A four-state model of the π population of C5 in thiazole, bounded by hand

Thiazole, C₃H₃NS, is the planar ring S–CH–N–CH–CH, numbered 1 to 5 in that order. The ring atoms lie on a circle in the yz plane, with z pointing from its centre to S1 and numbers increasing from +z towards +y, and outside bonds are radial. It has S1–C2 = 1.73, C2–N3 = 1.31, N3–C4 = 1.35, C4–C5 = 1.39, C5–S1 = 1.71 and C–H = 1.09 Å. Take the Coulomb Hamiltonian Ĥ of 6 π electrons (38 more are frozen) in 5 orbitals: π₁² π₂² π₃² of Hartree–Fock (RHF) in cc-pVDZ, and the 2 virtual π combinations closest to the STO-3G space. A is the π population of C5, the number of electrons in its atomic orbital. Atomic orbitals are the valence STO-3G functions, projected on the active orbitals and Löwdin-orthogonalized.

Keep only the RHF determinant Φ and the normalized parts π₃² → π₄² of ĤΦ, π₃ → π₄ of AΦ and π₂² → π₄² of ĤΦ. In that order, rounding defines a finite model. With rows separated by semicolons, the energy above Φ's, in 0.01 Eh, is
H = [0, 8, 0, 6; 8, 62, −2, 3; 0, −2, 36, −3; 6, 3, −3, 74],
and A = 1.1192 + 0.01B, with
B = [0, 0, 42, 0; 0, −5, 42, 0; 42, 42, −3, 0; 0, 0, 0, 35].
Enclose ⟨B⟩ in the lowest eigenvector ψ of H, whose eigenvalue is E₀. Bounds are rounded outwards.

The bounds on s² and 2sΔ, and the second proof's energy U, are rounded up before they are used. Widths and the percentage come from the printed numbers.

Without its first row and column, H has Gershgorin discs that start at 62 − 2 − 3 = 57, 36 − 2 − 3 = 31 and 74 − 3 − 3 = 68. By interlacing, its second eigenvalue is at least β = 31. The discs of B give −87 ≤ B ≤ 81. A trial vector with mean energy U and variance σ² is within an angle of ψ whose sine s obeys s² ≤ σ²/(σ² + (β − U)²). If B has mean b and variance Δ² in it, splitting ψ along and across it gives b − 2sΔ − s²(b + 87) ≤ ⟨B⟩ ≤ b + 2sΔ + s²(81 − b).

Φ itself has U = b = 0, σ² = 8² + 6² = 100 and Δ² = 42² = 1764. So s² ≤ 100/(100 + 31²) ≈ 0.0943, 2sΔ ≤ 25.8, and ⟨B⟩ lies in [−35, 34].

First-order perturbation theory gives (1, −8/62, 0/36, −6/74), and 20 times that rounds to v = (20, −3, 0, −2). Then v·v = 413, Hv = (−36, −32, 12, −37) and Bv = (0, 15, 714, −70), so U = −550/413 ≈ −1.33172, σ² = 3833/413 − U² ≈ 7.5074, b = 95/413 ≈ 0.230 and Δ² = 514921/413 − b² ≈ 1247. So s² ≤ 7.5074/(7.5074 + 32.332²) ≈ 0.00714, 2sΔ ≤ 5.97, and ⟨B⟩ lies in [−7, 7].

Correcting each entry but the first by its residual over H_ii − U gives (20, −3 + 36/63.3, −12/37.3, −2 + 39.7/75.3), and 5 times that rounds to v = (100, −12, −2, −7). Then v·v = 10197, Hv = (−138, 39, −27, 52) and Bv = (−84, −24, 3702, −245), so U = −14578/10197 ≈ −1.429636, σ² = 23998/10197 − U² ≈ 0.30958, b = −13801/10197 ≈ −1.353 and Δ² = 13772461/10197 − b² ≈ 1349. So s² ≤ 0.30958/(0.30958 + 32.43²) ≈ 0.000295, 2sΔ ≤ 1.27, and ⟨B⟩ lies in [−2.7, 0.0].

A second proof needs no gap. If H + λB − L is positive, its mean in ψ gives λ⟨B⟩ ≥ L − E₀ ≥ L − U, with U = −1.4296 from the last v. Each L is just under the lowest eigenvalue of H + λB, found numerically, at the best of 12 round λ of each sign. For λ = 0.01 and L = −1.4461 that matrix is [1.4461, 8, 0.42, 6; 8, 63.3961, −1.58, 3; 0.42, −1.58, 37.4161, −3; 6, 3, −3, 75.7961]. Eliminating from the last row up, exactly but shown rounded, leaves [0.97114, 7.76252, 0.65748; 7.76252, 63.27736, −1.46126; 0.65748, −1.46126, 37.29736], then [0.95955, 7.78828; 7.78828, 63.22011], and finally 0.95955 − 7.78828²/63.22011 ≈ 9×10⁻⁵. All pivots are positive, so ⟨B⟩ ≥ (−1.4461 + 1.4296)/0.01 = −1.65.

For λ = −0.01 and L = −1.4303 that matrix is [1.4303, 8, −0.42, 6; 8, 63.4803, −2.42, 3; −0.42, −2.42, 37.4603, −3; 6, 3, −3, 75.0803]. Eliminating from the last row up, exactly but shown rounded, leaves [0.95081, 7.76026, −0.18026; 7.76026, 63.36043, −2.30013; −0.18026, −2.30013, 37.34043], then [0.94994, 7.74915; 7.74915, 63.21874], and finally 0.94994 − 7.74915²/63.21874 ≈ 8×10⁻⁵. All pivots are positive, so ⟨B⟩ ≤ (−1.4303 + 1.4296)/(−0.01) = 0.07.

The second proof's interval is 1.6 times narrower than the first proof's best. Together they put ⟨B⟩ in [−1.65, 0], and this model's ⟨A⟩ in [1.1027, 1.1192]. Diagonalization (uncertified) gives E₀ = −1.4346, a second eigenvalue of 35.7 against β = 31, and ⟨B⟩ = −0.790, of whose size the width is 209%. With all ¹A′ states of these orbitals, ⟨A⟩ would be 1.108; the bounds cover neither the truncation nor the rounding.